A two-dimensional exciton with Rashba coupling in both bands

In effective atomic units, H = ½p² + 0.25(σ_xp_y − σ_yp_x) − 0.2(τ_xp_y − τ_yp_x) − 1/r describes the relative motion at zero total momentum, with Pauli matrices σ and τ for the two carriers and no exchange. Enclose E, the lowest level with J_z = L_z + (σ_z + τ_z)/2 = 2, in the 2D continuum.

Bounds, including intermediate ones, are rounded outwards (lower ones down, upper ones up), and each ε up to which W ≥ 0 is proved is rounded down. Gaps and percentages come from the printed numbers.

Without the attraction, H₀ has the lowest band ½p² − √((0.45p_y)² + (0.45p_x)²). Its minimum is at |p| = 0.45, where the energy is E₀ = −0.45²/2 = −0.10125.

Absorbing the coupling into a matrix gauge field costs at most (0.2025 + 0.2025)/2, so the diamagnetic inequality gives E ≥ −2 − 0.2025 = −2.2025. Giving 0.295p² to the attraction puts its lowest level in this sector, n = 3/2, at −(2/9)/0.59. Then the band of H₀ − 0.295p² starts at −0.45²/0.82 = −81/328. Together, E ≥ −0.6236. From above, the trial function r e^(−λr) with n, m, spin = 3/2, 1, ↑↑ has ⟨H⟩ = 0.5λ² − (2/3)λ, and λ = 0.67 gives E ≤ −0.2222.

To prove E ≥ ε, show that H − ε has no negative eigenvalue. For a share t of the kinetic energy, write H − ε = [t(p² + λ²)/2 − 1/r] + W. The bracket is diagonal in the Sturmians, which are Coulomb functions with the common exponent λ and ⟨1/r⟩ = 1. Its entries are tλn − 1, with n = radial nodes + |m| + ½, so only the first few are negative. If W ≥ 0, then W ≥ WP(PWP)⁻¹PW for any projector P (Aronszajn), and with P on a few Sturmians that leaves a finite matrix. For one function φ, with w = ⟨s, Wφ⟩ on each Sturmian s, the determinant changes sign, so that one negative eigenvalue is lifted, if ⟨φ, Wφ⟩ + Σw²/(tλn − 1) < 0. Sturmians left out of a table have w = 0.

Take t = 0.503, λ = 1 and ε = −0.457. Then the band of H₀ − 0.2515p² starts at −0.45²/0.994 ≥ −0.20373. That is at least ε + tλ²/2 = −0.2055, so W ≥ 0. For the single Sturmian φ with n, m, spin = 3/2, 1, ↑↑,
  Wφ = [0.7455/r − 0.043 + 0.25(σ_xp_y − σ_yp_x) − 0.2(τ_xp_y − τ_yp_x)]φ.
The table has each operator's element between s and φ at λ = 1. By scaling, w is their sum with the weights −0.043, 0.25 and −0.2, plus 0.7455 for s = φ.
s (n, m, spin) | overlap | σ_xp_y − σ_yp_x | τ_xp_y − τ_yp_x | w | tλn − 1 | w²/(tλn − 1)
3/2, 1, ↑↑ | 3/2 | 0 | 0 | 0.6810 | −0.2455 | −1.889
5/2, 1, ↑↑ | −√3/2 | 0 | 0 | 0.03724 | 0.2575 | 0.0054
5/2, 2, ↑↓ | 0 | 0 | √3 | −0.3464 | 0.2575 | 0.4660
5/2, 2, ↓↑ | 0 | √3 | 0 | 0.4330 | 0.2575 | 0.7281
The last column and ⟨φ, Wφ⟩ = 0.6810 add up to −0.0085 < 0. That lifts the bracket's only negative entry, so E ≥ −0.457.

A mixture φ = Σ c·s does better, at t = 0.5, λ = 0.9 and ε = −0.412. Then the band of H₀ − 0.25p² starts at −0.45²/1 = −0.2025. That covers ε + tλ²/2 = −0.2095. With ⟨X⟩ for ⟨s, Xφ⟩ at λ = 0.9,
  w = ⟨s, Wφ⟩ = 0.45·n·c + 0.007⟨1⟩ + 0.25⟨σ_xp_y − σ_yp_x⟩ − 0.2⟨τ_xp_y − τ_yp_x⟩.
s (n, m, spin) | c | ⟨1⟩ | ⟨σ_xp_y − σ_yp_x⟩ | ⟨τ_xp_y − τ_yp_x⟩ | w | tλn − 1 | w²/(tλn − 1)
3/2, 1, ↑↑ | 20 | 33.3333 | −15.5885 | 13.8564 | 7.0649 | −0.325 | −153.58
5/2, 1, ↑↑ | 0 | −17.674 | 0 | 0 | −0.12372 | 0.125 | 0.122
5/2, 2, ↑↓ | 8 | 22.2222 | −10.9545 | 35.3481 | −0.65269 | 0.125 | 3.4080
5/2, 2, ↓↑ | −9 | −25.0000 | 35.3481 | −10.9545 | 0.72793 | 0.125 | 4.2391
7/2, 1, ↑↑ | −1 | −3.8889 | 6.3640 | −5.6569 | 1.1202 | 0.575 | 2.1823
7/2, 2, ↑↓ | 0 | −9.9381 | 0 | 0 | −0.069567 | 0.575 | 0.00842
7/2, 2, ↓↑ | 0 | 11.1803 | 0 | 0 | 0.078262 | 0.575 | 0.0107
7/2, 3, ↓↓ | −4 | −15.5556 | 21.9089 | −24.6475 | 3.9978 | 0.575 | 27.795
9/2, 1, ↑↑ | 0 | 2.1517 | 0 | 0 | 0.015062 | 1.025 | 2.21e-4
9/2, 2, ↑↓ | 0 | 0 | 2.8284 | −2.7386 | 1.2548 | 1.025 | 1.5361
9/2, 2, ↓↑ | 0 | 0 | −2.7386 | 2.8284 | −1.2503 | 1.025 | 1.5251
9/2, 3, ↓↓ | 0 | 5.8794 | 0 | 0 | 0.041156 | 1.025 | 0.00165
Here Σ cw = 112.4 and the last column sums to −112.8. Their total is negative, so E ≥ −0.412.

Now P takes all Sturmians with n ≤ N. The upper bound is Rayleigh–Ritz's in the same shells, with its own λ, and both are checked in interval arithmetic.
N | functions | λ | t | lower | upper | gap/binding | seconds, given λ
3/2 | 1 | 0.95 | 0.53 | −0.455 | −0.22 | 0.77 | 0.007
5/2 | 4 | 0.9 | 0.51 | −0.4159 | −0.360 | 0.18 | 0.008
7/2 | 8 | 0.9 | 0.5 | −0.40755 | −0.4046 | 0.0097 | 0.008
11/2 | 16 | 0.9 | 0.5 | −0.4066424 | −0.406607 | 1.2e-4 | 0.008
15/2 | 24 | 0.9 | 0.5 | −0.406632690 | −0.40663235 | 1.1e-6 | 0.008
21/2 | 36 | 0.9 | 0.5 | −0.40663259918 | −0.40663259888 | 9.8e-10 | 0.01
The binding energy obeys 0.30538259888 ≤ E₀ − E ≤ 0.30538259918, and relative gaps use its lower end. The earlier lower bounds fall short of the best upper one by 588% (diamagnetic inequality), 71% (shared kinetic energy), 16% (one-function projection) and 1.8% (mixture).

Perturbation theory from −2/9 adds −0.205 (|m| = 2) at second order. Its total, −0.4272, is below the best lower bound by 6.7% of the binding energy.

At N = 11/2 and λ = 0.9, a small t leaves more Sturmians with tλn < 1, and a large t makes W ≥ 0 fail sooner:
t | 1/(tλ) | W ≥ 0 is proved up to ε = | lower
0.05 | 22.2 | −0.1269 | none found
0.1 | 11.1 | −0.1530 | none found
0.3 | 3.70 | −0.2662 | −0.406720
0.5 | 2.22 | −0.4050 | −0.4066424
0.75 | 1.48 | −0.7088 | −0.709

The best Ritz function's moments (uncertified), with the first trial's in brackets, are ⟨1/r⟩ ≈ 0.479 (0.447), ⟨r⟩ ≈ 2.72 (2.99), ⟨σ_xp_y − σ_yp_x⟩ ≈ −0.756 (0), ⟨τ_xp_y − τ_yp_x⟩ ≈ 0.726 (0), ⟨σ_z⟩ ≈ 0.426 (1.00) and ⟨σ·τ⟩ ≈ −0.467 (1.00). The weights of abs(m) = 1, 2 and 3 are 0.54633, 0.36764 and 0.08603.

Other levels, bounded the same way:
sector | level | lower | upper | level − E ≥ | ≤
J_z = 0, even mirror parity | 1 | −2.00250 | −2.00249 | −1.59587 | −1.59585
J_z = 0, odd mirror parity | 1 | −2.19571 | −2.19570 | −1.78908 | −1.78906
J_z = 1 | 1 | −2.10418 | −2.10417 | −1.69755 | −1.69753

Varying a factor on the coupling:
factor | E₀ | binding at least | at most
0.3 | −0.009113 | 0.23144 | 0.23145
0.7 | −0.04961 | 0.26800 | 0.26801
1 | −0.10125 | 0.30538 | 0.30539
1.4 | −0.1985 | 0.35984 | 0.35985